Proving Temple's hypothesis for ¹A₁, ³T₂ and ¹T₂ in two electrons on four charges 2/3 (regular tetrahedron, R = 2.5 bohr)

Two electrons move in the continuum around fixed point charges: X(1), X(2), X(3) and X(4) form a regular tetrahedron of edge R, where R = 2.5. In atomic units Ĥ = h₁ + h₂ + 1/r₁₂, with h = −∇²/2 − (2/3)/r_X(1) − (2/3)/r_X(2) − (2/3)/r_X(3) − (2/3)/r_X(4). Energies omit the Coulomb energy among the centres, 6·(4/9)/2.5 ≈ 1.067. The point group is Td, with X(1) at (0.88, 0.88, 0.88), X(2) at (−0.88, −0.88, 0.88), X(3) at (0.88, −0.88, −0.88) and X(4) at (−0.88, 0.88, −0.88). In each of the sectors ¹A₁ (totally symmetric), ³T₂ (transforming like z) and ¹T₂, the levels are E₀ ≤ E₁ ≤ …, with each multiplet counted once. How much repulsion must a bound on E₁ keep for Temple's inequality to bound E₀?

Bounds are rounded outwards (lower ones and ρ down, upper ones up). Gaps and widths come from the printed numbers, and the gaps are rounded up.

For a normalized ψ of K symmetrized correlated Gaussians, λ = ⟨Ĥ⟩ is an upper bound and r = (Ĥ − λ)ψ is the residual. If λ < ρ ≤ E₁, then (Ĥ − E₀)(Ĥ − ρ) ≥ 0, which gives Temple's E₀ ≥ λ − ‖r‖²/(ρ − λ). Even with half its kinetic energy, h is certified to stay above −1.45. So with T the electrons' kinetic energy and any s > 0, Ĥ + c ≥ (T + s)/2 for c = 2.9 + s/2. Dividing the product by Ĥ + c discounts the residual's short wavelengths, and gives the weighted bound E₀ ≥ λ − μ(ρ + c)/(ρ − λ) for a certified μ ≥ 2⟨r|(T + s)⁻¹|r⟩. Both norms are rounded up far enough to cover the rounding of λ.

The states of h below −0.185 are counted by the eigenvalues above 1 of its Birman–Schwinger kernel. Expanding that in 1540 Sturmians, with a bound on the rest, shows that eigenvalue number 30 is at most 0.93, so there are only 29: 4×a₁ + 6×t₂ + 2×e + t₁. Gaussian orbitals |i⟩ approximate those, and 2×a₁ + 2×t₂ + e more, marked °, allow for correlation. Bounds on their residuals prove h ≥ Σ eᵢ|i⟩⟨i| − 0.185(1 − P), where P projects on all 39. These are the main ones used below, with their radius about the centre of charge and their e:

orbital | √⟨r²⟩ | e
1a₁ | 1.82 | −1.1803
1t₂ | 2.58 | −0.7448
2a₁ | 4.36 | −0.4858
2t₂ | 4.27 | −0.4001
3t₂ | 5.8 | −0.3404
3a₁ | 8.1 | −0.2612
4t₂ | 7.9 | −0.2266
5t₂ | 7.8 | −0.2203
6t₂ | 10 | −0.1979
5a₁° | 5.4 | −0.1178

Without repulsion a configuration has its bare energy, the sum of its e. A state with an electron outside P is only known to lie above −1.1803 − 0.185 = −1.3653, a ceiling on every bound from these orbitals. Bazley's projection restores part of the repulsion: by Cauchy–Schwarz, 1/r₁₂ is at least the operator that is (Q r₁₂ Q)⁻¹ on a set Q of configurations and 0 elsewhere, so that replacement lowers every level. A bound is set either by an eigenvalue of the matrix inside Q or by something left outside. Q starts from the lowest two configurations. Each later step adds the lowest one outside if that holds the bound down, and otherwise the one that gains most at that step. The first few give a certificate: with their bare energies D on a diagonal and a rounded matrix M ≥ Q r₁₂ Q, completing squares in D + M⁻¹ − x leaves as many negative ones as there are eigenvalues below x. That is done with the exact M⁻¹ and shown rounded, without terms under 0.0005, and rounding M and x can leave it a little below the table's row for the same configurations. The conclusions use each table's last row, and not these short certificates. Each table also shows how far below λ the two bounds on E₀ fall with that ρ, rounded up.

¹A₁ has 6·7/2 (a₁⊗a₁) + 8·9/2 (t₂⊗t₂) + 3·4/2 (e⊗e) + 1·2/2 (t₁⊗t₁) = 64 configurations. With K = 64 (70 s), λ = −1.88757103, ‖r‖² = 0.00300, s = 0.5, c = 3.15 and μ = 9.06×10⁻⁷.

added to Q | its bare energy | ρ set by | ρ | ρ − λ | Temple gap | weighted gap
nothing |  | 1a₁ 2a₁ | −1.667 | 0.22057103 | 0.0137 | 0.00000610
(1a₁)² | −1.1803 − 1.1803 = −2.3606 | 1a₁ 2a₁ | −1.667 | 0.22057103 | 0.0137 | 0.00000610
1a₁ 2a₁ | −1.1803 − 0.4858 = −1.6661 | (1t₂)² | −1.490 | 0.39757103 | 0.00755 | 0.00000379
(1t₂)² | −0.7448 − 0.7448 = −1.4896 | 1a₁ 3a₁ | −1.442 | 0.44557103 | 0.00674 | 0.00000348
1a₁ 3a₁ | −1.1803 − 0.2612 = −1.4415 | Q's matrix | −1.422 | 0.46557103 | 0.00645 | 0.00000337
1t₂ 3t₂ | −0.7448 − 0.3404 = −1.0852 | Q's matrix | −1.419 | 0.46857103 | 0.00641 | 0.00000335
1a₁ 5a₁° | −1.1803 − 0.1178 = −1.2981 | Q's matrix | −1.416 | 0.47157103 | 0.00637 | 0.00000334
all 64 |  | Q's matrix | −1.410 | 0.47757103 | 0.00629 | 0.00000331

Dropping the repulsion already gives ρ > λ. For the first three, with x = −1.422:

rows of M | rows of M⁻¹, to four decimals | diagonal of D + M⁻¹ − x
2.37  −0.61  −0.65 | 0.4590  0.0530  0.0852 | −0.4796
−0.61  4.35  0.58 | 0.0530  0.2418  −0.0337 | −0.0023
−0.65  0.58  3.14 | 0.0852  −0.0337  0.3423 | 0.2747

The quadratic form is about −0.480(v₁ − 0.110v₂ − 0.178v₃)² + 0.290(v₃ − 0.084v₂)² + 0.0015v₂². Outside Q nothing is below 1a₁ 3a₁ at −1.4415, so E₁ ≥ −1.4415.

³T₂ has 6·8 (a₁⊗t₂) + 8·7/2 (t₂⊗t₂) + 8·3 (t₂⊗e) + 8·1 (t₂⊗t₁) + 3·1 (e⊗t₁) = 111 configurations. With K = 128 (89 s), λ = −1.5990489, ‖r‖² = 0.00277, s = 0.5, c = 3.15 and μ = 1.97×10⁻⁶.

added to Q | its bare energy | ρ set by | ρ | ρ − λ | Temple gap | weighted gap
nothing |  | 1a₁ 2t₂ | −1.581 | 0.0180489 | 0.154 | 0.0001713
1a₁ 1t₂ | −1.1803 − 0.7448 = −1.9251 | 1a₁ 2t₂ | −1.581 | 0.0180489 | 0.154 | 0.0001713
1a₁ 2t₂ | −1.1803 − 0.4001 = −1.5804 | 1a₁ 3t₂ | −1.521 | 0.0780489 | 0.0355 | 0.0000412
1a₁ 3t₂ | −1.1803 − 0.3404 = −1.5207 | 1a₁ 4t₂ | −1.407 | 0.1920489 | 0.0145 | 0.0000179
1a₁ 4t₂ | −1.1803 − 0.2266 = −1.4069 | 1a₁ 5t₂ | −1.401 | 0.1980489 | 0.0140 | 0.0000174
1a₁ 5t₂ | −1.1803 − 0.2203 = −1.4006 | 1a₁ 6t₂ | −1.379 | 0.2200489 | 0.0126 | 0.0000159
1a₁ 6t₂ | −1.1803 − 0.1979 = −1.3782 | ceiling | −1.366 | 0.2330489 | 0.0119 | 0.0000151

Dropping the repulsion already gives ρ > λ. For the first three, with x = −1.355:

rows of M | rows of M⁻¹, to four decimals | diagonal of D + M⁻¹ − x
3.30  −0.17  −0.54 | 0.3082  0.0105  0.0284 | −0.2619
−0.17  4.35  0.24 | 0.0105  0.2308  −0.0086 | 0.0054
−0.54  0.24  5.77 | 0.0284  −0.0086  0.1763 | 0.0106

The quadratic form is about −0.262(v₁ − 0.040v₂ − 0.108v₃)² + 0.0137(v₃ − 0.546v₂)² + 0.0017v₂². Outside Q nothing is below 1a₁ 4t₂ at −1.4069, so E₁ ≥ −1.4069.

¹T₂ has 6·8 (a₁⊗t₂) + 8·9/2 (t₂⊗t₂) + 8·3 (t₂⊗e) + 8·1 (t₂⊗t₁) + 3·1 (e⊗t₁) + 1·2/2 (t₁⊗t₁) = 120 configurations. With K = 128 (89 s), λ = −1.5025669, ‖r‖² = 0.00397, s = 0.5, c = 3.15 and μ = 4.46×10⁻⁶.

added to Q | its bare energy | ρ set by | ρ | ρ − λ | Temple gap | weighted gap
nothing |  | 1a₁ 2t₂ | −1.581 | −0.0784331 | no bound | no bound
1a₁ 1t₂ | −1.1803 − 0.7448 = −1.9251 | Q's matrix | −1.532 | −0.0294331 | no bound | no bound
1a₁ 2t₂ | −1.1803 − 0.4001 = −1.5804 | 1a₁ 3t₂ | −1.521 | −0.0184331 | no bound | no bound
1a₁ 3t₂ | −1.1803 − 0.3404 = −1.5207 | (1t₂)² | −1.490 | 0.0125669 | 0.316 | 0.0005892
(1t₂)² | −0.7448 − 0.7448 = −1.4896 | 1a₁ 4t₂ | −1.407 | 0.0955669 | 0.0416 | 0.0000814
1a₁ 4t₂ | −1.1803 − 0.2266 = −1.4069 | 1a₁ 5t₂ | −1.401 | 0.1015669 | 0.0391 | 0.0000769
1a₁ 5t₂ | −1.1803 − 0.2203 = −1.4006 | 1a₁ 6t₂ | −1.379 | 0.1235669 | 0.0322 | 0.0000640
all 120 |  | ceiling | −1.366 | 0.1365669 | 0.0291 | 0.0000583

In this order it takes three configurations to lift ρ above λ. For the first three, with x = −1.349:

rows of M | rows of M⁻¹, to four decimals | diagonal of D + M⁻¹ − x
2.56  −0.15  −0.69 | 0.4043  0.0114  0.0482 | −0.1718
−0.15  4.30  0.24 | 0.0114  0.2334  −0.0084 | 0.0020
−0.69  0.24  5.73 | 0.0482  −0.0084  0.1807 | 0.0090

The quadratic form is about −0.172(v₁ − 0.066v₂ − 0.281v₃)² + 0.0225(v₃ − 0.231v₂)² + 0.0016v₂². Outside Q nothing is below (1t₂)² at −1.4896, so E₁ ≥ −1.4896.

Below, E₀ is enclosed by λ and the smallest gap. Separate Ritz calculations bound E₁ from above. The width of E₀'s enclosure is given relative to the ionization energy (the ion's ground energy, from a separate trial function, less this level's upper bound: −1.180 + 1.887 = 0.707 for ¹A₁, −1.180 + 1.599 = 0.419 for ³T₂, −1.180 + 1.502 = 0.322 for ¹T₂).

sector | leading configurations of E₀ → E₁ (uncertified) | E₀ | width | E₁ | E₁ − E₀
¹A₁ | (1a₁)² (93%) → 1a₁ 2a₁ (73%) | [−1.88757434, −1.88757103] | 0.00047% | [−1.41, −1.405] | [0.477, 0.483]
³T₂ | 1a₁ 1t₂ (96%) → not identified | [−1.5990640, −1.5990489] | 0.0036% | [−1.366, −1.349] | [0.233, 0.251]
¹T₂ | 1a₁ 1t₂ (81%) → not identified | [−1.5026252, −1.5025669] | 0.018% | [−1.366, −1.348] | [0.136, 0.155]

The second Ritz value of ψ's Gaussians, −1.392 in ¹A₁, −1.339 in ³T₂ and −1.330 in ¹T₂, is above E₁ and would be a false ρ. The lowest triplet is ³T₂, as the same methods give ³A₁ ≥ −1.4342 and at least −1.3653 in every other sector.